Random isotopes in a harmonic checkerboard lattice: the zero-point energy

Atoms of mass 1 on the infinite checkerboard lattice (a square lattice with both diagonals in every second square) have one displacement x each. A site has 4 square bonds and 2 diagonal bonds. A bond costs ½K(x_i − x_j)², with K = 1 (square) and 1 (diagonal). Independently, with probability 1/2, each atom has its mass multiplied by 4.
Bound the quantum ground-state energy per atom, e, with ħ = 1.

Bounds and ranges, including those in percent, are rounded outwards (lower ends down, upper ends up). Gaps and other percentages come from the printed bounds.

Let ξ = 1 or 1/4 be the factor on an atom's inverse mass, so that ξ_k = ⟨ξᵏ⟩ = 5/8, 17/32, 65/128, 257/512, 1025/2048. With D the force-constant matrix in mass-weighted coordinates, e = ½ tr √D per atom. This is 1.18614 to 1.18616 if every ξ = 1, and 0.59307 to 0.59308 if every ξ = 1/4. It is jointly concave in the ξ's and, as a trace norm, jointly convex in their square roots. By Jensen's inequality, the uniform crystal with ξ = 5/8 gives e ≤ 0.9378, and that with ξ = 9/16 = ⟨√ξ⟩² gives e ≥ 0.8896. The latter is also the energy of two pure domains, up to rounding.

At most μ₀ = 1 mode per atom can have ω > 0. The moments μ_k = tr Dᵏ per atom are sums over closed walks on the atoms. Staying has the weight 6/m, and stepping along a bond −K/m. Using one atom j times brings a factor ξ_j:
μ₁ = 6ξ₁ = 15/4
μ₂ = 36ξ₂ + 6ξ₁² = 687/32
μ₃ = 216ξ₃ + 108ξ₁ξ₂ − 12ξ₁³ = 18255/128
μ₄ = 1296ξ₄ + 864ξ₁ξ₃ + 438ξ₂² − 228ξ₁²ξ₂ + 16ξ₁⁴ = 128447/128
μ₅ = 7776ξ₅ + 6480ξ₁ξ₄ + 6660ξ₂ξ₃ − 1260ξ₁²ξ₃ − 1320ξ₁ξ₂² + 240ξ₁³ξ₂ − 40ξ₁⁵ = 29761325/4096

Now 2e sums ω over the modes, and μ_k sums ω²ᵏ. By Hölder's inequality, e ≤ ½√(μ₀μ₁) ≤ 0.9683 and e ≥ ½√(μ₁³/μ₂) ≥ 0.7836. Polynomials that are nonnegative for ω ≥ 0 and have no odd power beyond ω, summed over the modes, do better:
(ω − 1.5)²(ω − 2.5)²(ω² + 8ω + 19.75) = ω⁶ − 20.75ω⁴ + 238.1875ω² − 480ω + 277.734375 ≥ 0, so 960e ≤ 277.734375μ₀ + 238.1875μ₁ − 20.75μ₂ + μ₃, or e ≤ 0.9043.
ω(ω − 1.5)²(ω − 2.5)²(316ω³ + 2528ω² + 7201ω + 7680) = 316ω⁸ − 5597ω⁶ + 36387.25ω⁴ − 129135.9375ω² + 108000ω ≥ 0, so 216000e ≥ 129135.9375μ₁ − 36387.25μ₂ + 5597μ₃ − 316μ₄, or e ≥ 0.8527.

Such polynomials with n double roots need the moments up to μ_2n, and the best roots are Gauss nodes. The moments are exact, from an expansion in the fluctuations of ξ with the listed number of terms.
n | μ_2n/μ_(2n−1) | terms | e ≥ | e ≤ | gap/upper bound | seconds from n − 1 to n
2 | 7.04 | 367 | 0.864 | 0.901 | 4.1% | 0.004
3 | 7.37 | 2861 | 0.8827 | 0.8952 | 1.4% | 0.009
4 | 7.53 | 20766 | 0.8868 | 0.8932 | 0.72% | 0.05
5 | 7.64 | 143840 | 0.8891 | 0.8925 | 0.38% | 0.4
6 | 7.70 | 963047 | 0.89009 | 0.89215 | 0.23% | 4
In all, 0.89009 ≤ e ≤ 0.89215.

The random mixture lies 0.05% to 0.29% above two pure domains, so zero-point motion strictly favours demixing. At other probabilities, with n = 5 or the domains for the lower bound:
probability | μ₁ | μ₂ | e ≥ | e ≤ | excess over domains
0.1 | 5.55 | 37.75875 | 1.12683 (domains) | 1.12809 | at most 0.12%
0.25 | 4.875 | 31.523 | 1.03787 (domains) | 1.04009 | at most 0.22%
0.75 | 2.625 | 11.836 | 0.74133 (domains) | 0.74377 | at most 0.33%
0.9 | 1.95 | 6.25875 | 0.65237 (domains) | 0.65396 | at most 0.25%